Two qubits with Heisenberg exchange, and two modes with transverse and quadrature coupling

With Pauli matrices X, Y, Z and untruncated oscillators a and b, in units of a's quantum,
H = 0.5(Z₁ + Z₂) + X₁X₂ + Y₁Y₂ + Z₁Z₂ + a†a + 1.5b†b + 0.5X₂(a + a†) + [0.5iY₁b† + h.c.].
Bound the ground energy E from below, by sums of squares and by constraints on the ground state's moments.

Bounds are rounded outwards (lower ones down, upper ones up). Gaps and percentages come from the printed numbers, unless stated otherwise.

H is real and commutes with Z₁Z₂(−1)^(a†a + b†b). A Ritz state with up to 6 quanta gives E ≤ −3.10308159, which is S ≈ 0.103 below the uncoupled level at −3.000. Dropping the squares A†A with A = 0.5X₂ + a and 1.5A†A with A = (1/3)iY₁ + b leaves −5/12 + 0.5(Z₁ + Z₂) + X₁X₂ + Y₁Y₂ + Z₁Z₂, so E ≥ −3.4167, a gap of 3.0 S.

Any other squares A†A may be dropped too, if what remains acts on the qubits alone. Letting A combine a, a†, b, b† and qubit operators of the same symmetry gives −3.1049, closing 99% of that gap. Further terms in A, the best pair first, with the runners-up in brackets:
Y₁Y₂a and Y₁Y₂a†: −3.10385, 99.8% closed (in their place, the pair with X₁X₂b would reach about −3.10425 and that with Z₁Z₂a −3.10452).

Pruned and rounded, such a certificate is H = R + Σ Qᵢⱼvᵢ†vⱼ, with Q positive semidefinite and given by its lower triangle:
v = (iY₁, X₂, iY₂, X₁Z₂, iY₁Z₂, Z₁X₂, a, a†, b, b†),
Q = [0.385; 0.13, 1.001; −0.216, −0.128, 0.217; −0.28, −0.129, 0.221, 0.248; 0.122, 0.962, −0.128, −0.129, 0.939; 0.279, 0.121, −0.22, −0.246, 0.12, 0.246; 0.002, 0.306, −0.008, 0.007, 0.194, −0.005, 0.955; 0.002, 0.194, −0.008, −0.007, 0.194, 0.005, 0, 0.045; 0.406, 0.012, 0.082, −0.088, −0.014, 0.088, −0.005, −0.01, 1.465; −0.094, −0.012, 0.082, 0.088, −0.014, −0.088, 0.01, 0.005, 0, 0.035].
Expanding reproduces H's terms with oscillators, for example:
X₂a: 0.306 + 0.194 = 0.5
iY₁b: −0.406 − 0.094 = −0.5
a†a: 0.955 + 0.045 = 1
b†b: 1.465 + 0.035 = 1.5
iY₁a: −0.002 + 0.002 = 0
iY₂a: 0.008 − 0.008 = 0
X₂b: 0.012 − 0.012 = 0
iY₂b: −0.082 + 0.082 = 0
X₁Z₂a: 0.007 − 0.007 = 0
iY₁Z₂a: −0.194 + 0.194 = 0
What remains is R = −3.116, so E ≥ −3.116. This short version closes 96% of the first gap.

Allowing every A that is linear in the oscillators is the same as minimizing ⟨H⟩ over moments of degree 2 with all ⟨A†A⟩ ≥ 0, and gives −3.103133. An eigenstate also has ⟨[H, O]⟩ = 0, which that optimum violates. Of the most violated cases, these four gain most, with shares from unrounded bounds:
[H, X₁a] = −0.5X₁X₂ − X₁a + iY₁a + 2i(Y₁Z₂a − Z₁Y₂a) − Z₁ab + Z₁b†a has the mean −5.0e-4. Imposed alone, it closes under 1% of what is left.
[H, X₂a] = −0.5 − X₂a + iY₂a − 2i(Y₁Z₂a − Z₁Y₂a) has the mean 4.8e-4. Imposed alone, it closes under 1% of what is left.
[H, iY₁Z₂a] = 0.5Y₁Y₂ + 2(X₁a − X₂a) + X₁Z₂a − iY₁Z₂a + Y₁Y₂a² + Y₁Y₂a†a has the mean −5.0e-4. Imposed alone, it closes under 1% of what is left.
[H, iZ₁Y₂a] = −0.5Z₁Z₂ − 2(X₁a − X₂a) + Z₁X₂a − iZ₁Y₂a − Z₁Z₂a² − Z₁Z₂a†a + i(X₁Y₂ab − X₁Y₂b†a) has the mean 4.8e-4. Imposed alone, it closes under 1% of what is left.
A ground state has ⟨O†[H, O]⟩ ≥ 0 as well, since O cannot lower its energy. The cases that limit the fourth moments are
O = a²: ⟨X₂a†²a + 2a†²a²⟩ ≤ 0.
O = ab: ⟨0.5iY₁a†b†a + 0.5X₂a†b†b + 2.5a†b†ab⟩ ≤ 0.
O = b²: ⟨iY₁b†²b + 3b†²b²⟩ ≤ 0.

In the table O runs over the products whose commutator fits the degree, and ⟨Oᵢ†[H, Oⱼ]⟩ is a positive matrix.
constraints | moments | lower bound | gap/S | time
degree 2: squares | 65 | −3.103133 | 5.0e-4 | 20 ms
and [H, O] | 65 | −3.103098 | 1.6e-4 | 30 ms
and O†[H, O] | 65 | −3.103097 | 1.5e-4 | 50 ms
degree 4: squares alone | 291 | −3.103133 | 5.0e-4 | 0.2 s
and O†[H, O] for O = a², ab, b² | 291 | −3.10308165 | 5.8e-7 | 0.2 s
and [H, O] | 291 | −3.10308161 | 1.9e-7 | 0.3 s
and O†[H, O] | 291 | −3.10308160* | 9.7e-8 | 0.7 s
*Proved, but the solver was too inaccurate to tell whether these constraints give more.
Squares of degree 4 alone gain nothing, as their quartic terms cannot cancel. The solver's residuals are bounded with the ground state's ‖aᵏψ‖ ≤ 0.5ᵏ and ‖bᵏψ‖ ≤ (1/3)ᵏ, which follow from taking those powers for O. Maximizing ⟨H⟩ under the last row's constraints gives E ≤ −3.1030815 with no trial state.

With ⟨H⟩ held below the Ritz bound, the sixth row encloses these moments of the equal mixture of ground states:
moment | first row's optimum (uncertified) | proved
⟨Z₁⟩ | −0.009 | [−0.0092, −0.0091]
⟨Z₂⟩ | −0.007 | [−0.0068, −0.0067]
⟨X₁X₂⟩ | −0.980 | [−0.9802, −0.9801]
⟨Y₁Y₂⟩ | −0.975 | [−0.9755, −0.9754]
⟨Z₁Z₂⟩ | −0.957 | [−0.9568, −0.9567]
⟨X₂a⟩ | −0.115 | [−0.1151, −0.1150]
⟨iY₁b⟩ | 0.100 | [0.0996, 0.0997]
⟨a²⟩ | 0.058 | [0.0575, 0.0576]
⟨a†a⟩ | 0.016 | [0.0157, 0.0158]